Exactly solvable pieces for the spin-1/2 Heisenberg model on a bond-depleted square lattice, J = (3/4, 1, 1/4, 1/2)

Spins 1/2 sit on an infinite square lattice with 1/6 of its bonds removed. Its 2D cell has six sites (A1, A2, B1, B2, C1, C2), and B2(1,0) is B2 shifted by (1,0) cells. Each cell's ten bonds form four symmetry classes:
class 1, J₁ = 3/4: B1–B2, B1–B2(1,0) (making chains)
class 2, J₂ = 1: A1–C2, A1–C2(1,0), A2–C1, A2–C1(−1,0) (making chains)
class 3, J₃ = 1/4: A1–C1, A2–C2 (making dimers)
class 4, J₄ = 1/2: A1–B1, A2–B2(0,−1) (making dimers)
H = Σ J Sᵢ·Sⱼ counts each bond once, with ħ = 1. Bound the ground-state energy per site, e.

Decimal bounds are rounded outwards (lower ones down, upper ones up). Gaps and percentages come from the printed numbers.

Let cₖ be the mean of ⟨S·S⟩ over class k. The classes have 1/3, 2/3, 1/3 and 1/3 bonds per site, so e = (1/4)c₁ + (2/3)c₂ + (1/12)c₃ + (1/6)c₄. An operator inequality on a small piece, averaged over its symmetry copies, constrains c₁, c₂, c₃ and c₄ in any state. Minimizing e under such constraints gives a lower bound. A piece's sites are numbered as listed, and a sum of spins shares its letter with its quantum number.

Single bonds allow −3/4 ≤ c₁, c₂, c₃, c₄ ≤ 1/4, so e ≥ −7/8, with the optimum c = (−3/4, −3/4, −3/4, −3/4).

Stars.
(a) On the two-arm star {A1, C2, C2(1,0)}, K = S₂+S₃ and T = S₁+K give S₁·K = (1/2)T(T+1) − (1/2)K(K+1) − 3/8, with minimum −1 at (K, T) = (1, 1/2) (next 0 at (0, 1/2), then 1/2 at (1, 3/2)). Its two bonds of class 2 give 2c₂ ≥ −1, which the last optimum's −3/2 violates.
(b) The two-arm star {B1, B2, B2(1,0)} has the levels of (a). Its two bonds of class 1 give 2c₁ ≥ −1, which the last optimum's −3/2 violates.
(c) On the three-arm star {A1, B1, C2, C2(1,0)}, K = S₂+S₃+S₄ and T = S₁+K give S₁·K = (1/2)T(T+1) − (1/2)K(K+1) − 3/8, with minimum −5/4 at (K, T) = (3/2, 1) (next −3/4 at (1/2, 0), then 1/4 at (1/2, 1)). Its bonds 1–3, 1–4 (class 2) and 1–2 (class 4) give 2c₂ + c₄ ≥ −5/4, which the last optimum's −9/4 violates.
(d) The three-arm star {A1, C1, C2, C2(1,0)} has the levels of (c). Its bonds 1–3, 1–4 (class 2) and 1–2 (class 3) give 2c₂ + c₃ ≥ −5/4, which the last optimum's −9/4 violates.
By (a), (b), (c) and (d), e = (1/12)(2c₂) + (1/8)(2c₁) + (1/6)(2c₂ + c₄) + (1/12)(2c₂ + c₃) ≥ −1/12 − 1/8 − 5/24 − 5/48 = −25/48, now at c = (−1/2, −1/2, −1/4, −1/4).

Complete multipartite pieces.
(e) On the square {A1, A2, C1, C2} (opposite corners first), K = S₁+S₂, L = S₃+S₄ and T = K+L give K·L = (1/2)T(T+1) − (1/2)L(L+1) − (1/2)K(K+1), with minimum −2 at (K, L, T) = (1, 1, 0) (next −1 at (1, 1, 1)). Its bonds 1–4, 2–3 (class 2) and 1–3, 2–4 (class 3) give 2c₂ + 2c₃ ≥ −2, which the last optimum's −3/2 satisfies.
They gain nothing, as c = (−1/2, −1/2, −1/4, −1/4) still satisfies the one inequality kept for these pieces.

Trial states give upper bounds.
Put B1, C1 and C2 down and A1, A2 and B2 up, reversing with each step along the second axis. Then 2 of 2, 4 of 4, 2 of 2 and 2 of 2 bonds are antiparallel, so c = (−1/4, −1/4, −1/4, −1/4) and e ≤ −7/24 < −0.2916.
On each antiparallel bond of class 1 or 2, with i up and j down, now apply exp(−2iθ SˣᵢSʸⱼ), and write s = sin θ, u = cos θ. These gates commute, and a partner of spin S shortens a site's mean spin by u^(2S). Summing 2S over a site's partners gives m = 2. With g = uᵐ⁻¹, a gated bond's ⟨S·S⟩ is multiplied by gᵢgⱼ + s(gᵢ + gⱼ), and any other's by u^(2S) for each partner that its ends don't share:
  c₁ = −(1/4)u² − (1/2)su
  c₂ = −(1/4)u² − (1/2)su
  c₃ = −(1/4)u⁴
  c₄ = −(1/4)u⁴
At s = 0.46, c ≈ (−0.4013, −0.4013, −0.1554, −0.1554) and e ≤ −0.4067.
Or isolate the bonds {A1, C2} and {A2, C1} and the bond {B1, B2}, repeated in every cell. Rotation-averaged ground states make all other bonds vanish. So e ≤ (−2 × 3/4 − 9/16)/6 = −11/32 = −0.34375.

Each row keeps the pieces above it, except in the last column. Gaps run from the exact fractions above to the −0.4067 of the gated state, relative to its magnitude.
pieces added | inequalities kept for these pieces (the strongest for each left side) | e ≥ | gap | e ≥ from these and single bonds
single bonds | 8 | −0.8750 | 115% | −0.8750
stars | 11 | −0.5209 | 28% | −0.5209
complete multipartite pieces | 1 | −0.5209 | 28% | −0.8334
The last column also rests on:
  for complete multipartite pieces, e = (1/4)c₁ + (7/12)c₂ + (1/6)c₄ + (1/24)(2c₂ + 2c₃) ≥ −3/16 − 7/16 − 1/8 − 1/12 = −5/6
Of the inequalities kept in all rows together, seven aren't printed above, as no bound in the table needs them.

So −0.5209 ≤ e ≤ −0.4067. The gated state leaves slack 0.1974 in (a), 0.1974 in (b), 0.2920 in (c) and 0.2920 in (d). Multiplied by 1/12, 1/8, 1/6 and 1/12, that is 14%, 22%, 43% and 21% of the gap of 0.1142. With e ≤ −0.4067, the inequalities above force −0.500 ≤ c₁ ≤ −0.043; −0.500 ≤ c₂ ≤ −0.141.

Varying J₄ alone also uses:
  2c₁ + c₄ ≥ −5/4, from equal weights on the three-arm star {B1, A1, B2, B2(1,0)}
  2c₂ + c₃ + c₄ ≥ −3/2, from equal weights on the four-arm star {A1, B1, C1, C2, C2(1,0)}
The bound is then a broken line:
J₄ | optimal c | e ≥
0 to 11/8 | (−1/2, −1/2, −1/4, −1/4) | −23/48 − (1/12)J₄
11/8 to 2 | (−1/4, −1/4, −1/4, −3/4) | −1/4 − (1/4)J₄